Bound states of a waveguide junction with three leads

· · · · · · · · · ↑ ·
· · · · · · · · · A B
· · · · · · · · · C ·
· · · D E F G H I J ·
· K L M N O P · Q R ·
← S · T · · · · · U →

A to U are unit squares. Each arrow continues its row or column to infinity. With hard walls, bound the eigenvalues λₙ of −∇² below the continuum.

Bounds are rounded outwards (lower ones down, upper ones up). Gaps and binding energies come from the printed numbers.

The leads are 1 wide, so the continuum's edge is π² = 9.869604. Hersch's method gives each shared border its own number p, and adds p∫ψ² over that border to the energy on one side and −p∫ψ² on the other, which changes nothing in total. Each piece then separates into intervals with these Robin coefficients at their ends (∞ at walls), and λ₁ is at least the lowest piece's level. The table gives each interval's two coefficients and its ground state, with rounded constants and coordinates measured within the piece, and adds up the exact levels, each rounded down.

piece | x ends: ground state | y ends: ground state | level ≥
A | (∞, 2.66): sin(2.41x) | (−1.72, 2.64): sinh(1.69(1−y) + 0.76) | 5.78 − 2.88 = 2.90
B | (−2.66, ∞): sinh(2.63(1−x)) | (∞, ∞): sin(πy) | −6.94 + 9.86 = 2.92
C | (∞, ∞): sin(πx) | (−2.63, 1.72): cosh(2.64(1−y) + 0.78) | 9.86 − 6.95 = 2.91
D | (∞, −0.53): sin(1.13x) | (−0.39, ∞): sin(1.27(1−y)) | 1.28 + 1.62 = 2.90
E | (0.53, 0.11): cos(0.756x − 0.61) | (−0.07, ∞): sin(1.52(1−y)) | 0.57 + 2.32 = 2.89
F | (−0.11, 0.71): cos(0.658x + 0.17) | (0, ∞): cos(πy/2) | 0.43 + 2.46 = 2.89
G | (−0.71, 2.62): sin(0.174(1−x) + 0.066) | (0.21, ∞): sin(1.69(1−y)) | 0.03 + 2.87 = 2.90
H | (−2.62, 1.03): cosh(2.63(1−x) + 0.41) | (∞, ∞): sin(πy) | −6.93 + 9.86 = 2.93
I | (−1.03, 0.27): cosh(1.16(1−x) + 0.24) | (1.11, ∞): sin(2.06(1−y)) | −1.36 + 4.26 = 2.90
J | (−0.27, ∞): sin(1.38(1−x)) | (−0.21, 2.63): sin(1.00(1−y) + 0.36) | 1.89 + 1.00 = 2.89
K | (∞, −1.63): sinh(1.46x) | (1.81, ∞): sin(2.25(1−y)) | −2.15 + 5.05 = 2.90
L | (1.63, −2.63): cosh(2.64x + 0.72) | (∞, ∞): sin(πy) | −6.96 + 9.86 = 2.90
M | (2.63, −0.2): sin(1.01x + 0.37) | (2.66, 0.39): sin(1.37y + 0.48) | 1.01 + 1.88 = 2.89
N | (0.2, 0.1): cos(0.539x − 0.36) | (∞, 0.07): sin(1.61y) | 0.29 + 2.60 = 2.89
O | (−0.1, 0.69): cos(0.658x + 0.15) | (∞, 0): sin(πy/2) | 0.43 + 2.46 = 2.89
P | (−0.69, ∞): sin(0.935(1−x)) | (∞, −0.21): sin(1.42y) | 0.87 + 2.02 = 2.89
Q | (∞, 0.43): sin(1.80x) | (∞, −1.11): sinh(0.581y) | 3.25 − 0.34 = 2.91
R | (−0.43, ∞): sin(1.24(1−x)) | (1.81, 0.21): sin(1.17y + 0.57) | 1.52 + 1.37 = 2.89
S | (2.64, ∞): sin(2.40(1−x)) | (∞, −1.81): sinh(1.69y) | 5.77 − 2.86 = 2.91
T | (∞, ∞): sin(πx) | (∞, −2.66): sinh(2.63y) | 9.86 − 6.94 = 2.92
U | (∞, 2.64): sin(2.40x) | (∞, −1.81): sinh(1.69y) | 5.77 − 2.86 = 2.91

The leads at A, S and U, with p = −2.64, have π² − 2.64² ≥ 2.90. So λ₁ ≥ 2.89.

Cutting off a lead 1.5 widths down with a Robin wall of coefficient κ leaves a tail that costs at least its threshold minus κ². So λₙ is at least the smaller of that and the cut region's n-th level, which finite elements bound by Lehmann–Goerisch. The same functions, with tails that decay at the rate κ, give upper bounds. Binding is the edge minus the upper bound.

n | κ | lower | upper | binding/edge | gap/binding
1 | 2.625 | 2.97373 | 2.97374 | 69.9% | 0.00015%
2 | 2.359 | 4.30149 | 4.30153 | 56.4% | 0.00072%
3 | 2.315 | 4.50537 | 4.50540 | 54.4% | 0.00056%
4 | 1.718 | 6.91481 | 6.91495 | 29.9% | 0.0047%
5 | 1.36 | 8.01727 | 8.01745 | 18.8% | 0.0097%
6 | 1.163 | 8.51569 | 8.51594 | 13.7% | 0.018%
7 | 1.099 | 8.65963 | 8.65991 | 12.3% | 0.023%
8 | 0.8013 | 9.22693 | 9.22731 | 6.51% | 0.059%

Neumann cuts at the arrows' tails leave level 9 at or above 9.943, so exactly eight levels lie below the edge. The maps give the trial probabilities in percent (uncertified), with the sign of ψ, or ± where both signs matter.

n = 1, with under 1% in the leads:
 ·  ·  ·  ·  ·  ·  ·  · <1 <1
 ·  ·  ·  ·  ·  ·  ·  · <1  ·
 ·  ·  6 20 18  5 <1 <1 <1  ·
<1 <1  8 21 18  4  · <1 <1  ·
<1  · <1  ·  ·  ·  ·  · <1  ·

n = 2, with under 1% in the leads:
  ·   ·   ·   ·   ·   ·   ·   ·  <1  <1
  ·   ·   ·   ·   ·   ·   ·   ·  +1   ·
  ·   ·  <1  <1  <1  <1  +1 +26 +25   ·
 <1  <1  <1  <1  <1  <1   · +21 +25   ·
 <1   ·  <1   ·   ·   ·   ·   ·  +1   ·

n = 3, with under 1% in the leads:
  ·   ·   ·   ·   ·   ·   ·   ·  <1  <1
  ·   ·   ·   ·   ·   ·   ·   ·  <1   ·
  ·   · +11  +7 −13 −14  <1  <1  <1   ·
 <1  +1 +21  +9 −12 −11   ·  <1  <1   ·
 <1   ·  +1   ·   ·   ·   ·   ·  <1   ·

n = 4, with under 1% in the leads:
  ·   ·   ·   ·   ·   ·   ·   ·  <1  <1
  ·   ·   ·   ·   ·   ·   ·   ·  <1   ·
  ·   ·  +4 −11  ±7 +17  +2  <1  <1   ·
 <1  +4 +26  ±9  ±6 +11   ·  <1  <1   ·
 <1   ·  +3   ·   ·   ·   ·   ·  <1   ·

n = 5, with 12% in the leads:
  ·   ·   ·   ·   ·   ·   ·   · +61 +13
  ·   ·   ·   ·   ·   ·   ·   · +12   ·
  ·   ·  <1  <1  <1  <1  <1  <1  +1   ·
 <1  <1  <1  <1  <1  <1   ·  <1  −1   ·
 <1   ·  <1   ·   ·   ·   ·   ·  <1   ·

n = 6, with 12% in the leads:
  ·   ·   ·   ·   ·   ·   ·   ·  <1  <1
  ·   ·   ·   ·   ·   ·   ·   ·  <1   ·
  ·   ·  −1  ±1  +1  −1  −1  −1  <1   ·
+34 +10  ±1  <1  +1  <1   ·  <1  +1   ·
+34   ·  <1   ·   ·   ·   ·   ·  +1   ·

n = 7, with 12% in the leads:
  ·   ·   ·   ·   ·   ·   ·   ·  +1  <1
  ·   ·   ·   ·   ·   ·   ·   ·  −1   ·
  ·   ·  <1  <1  <1  <1  −4 −15  −5   ·
 −1  <1  <1  <1  <1  <1   ·  ±3 +26   ·
 −1   ·  <1   ·   ·   ·   ·   · +31   ·

n = 8, with 4% in the leads:
  ·   ·   ·   ·   ·   ·   ·   ·  <1  <1
  ·   ·   ·   ·   ·   ·   ·   ·  <1   ·
  ·   · −10 −15  ±2 −12  −5  ±1  +2   ·
 −1  +4 +17  ±3 +11  ±2   ·  <1  <1   ·
 −4   ·  +6   ·   ·   ·   ·   ·  −1   ·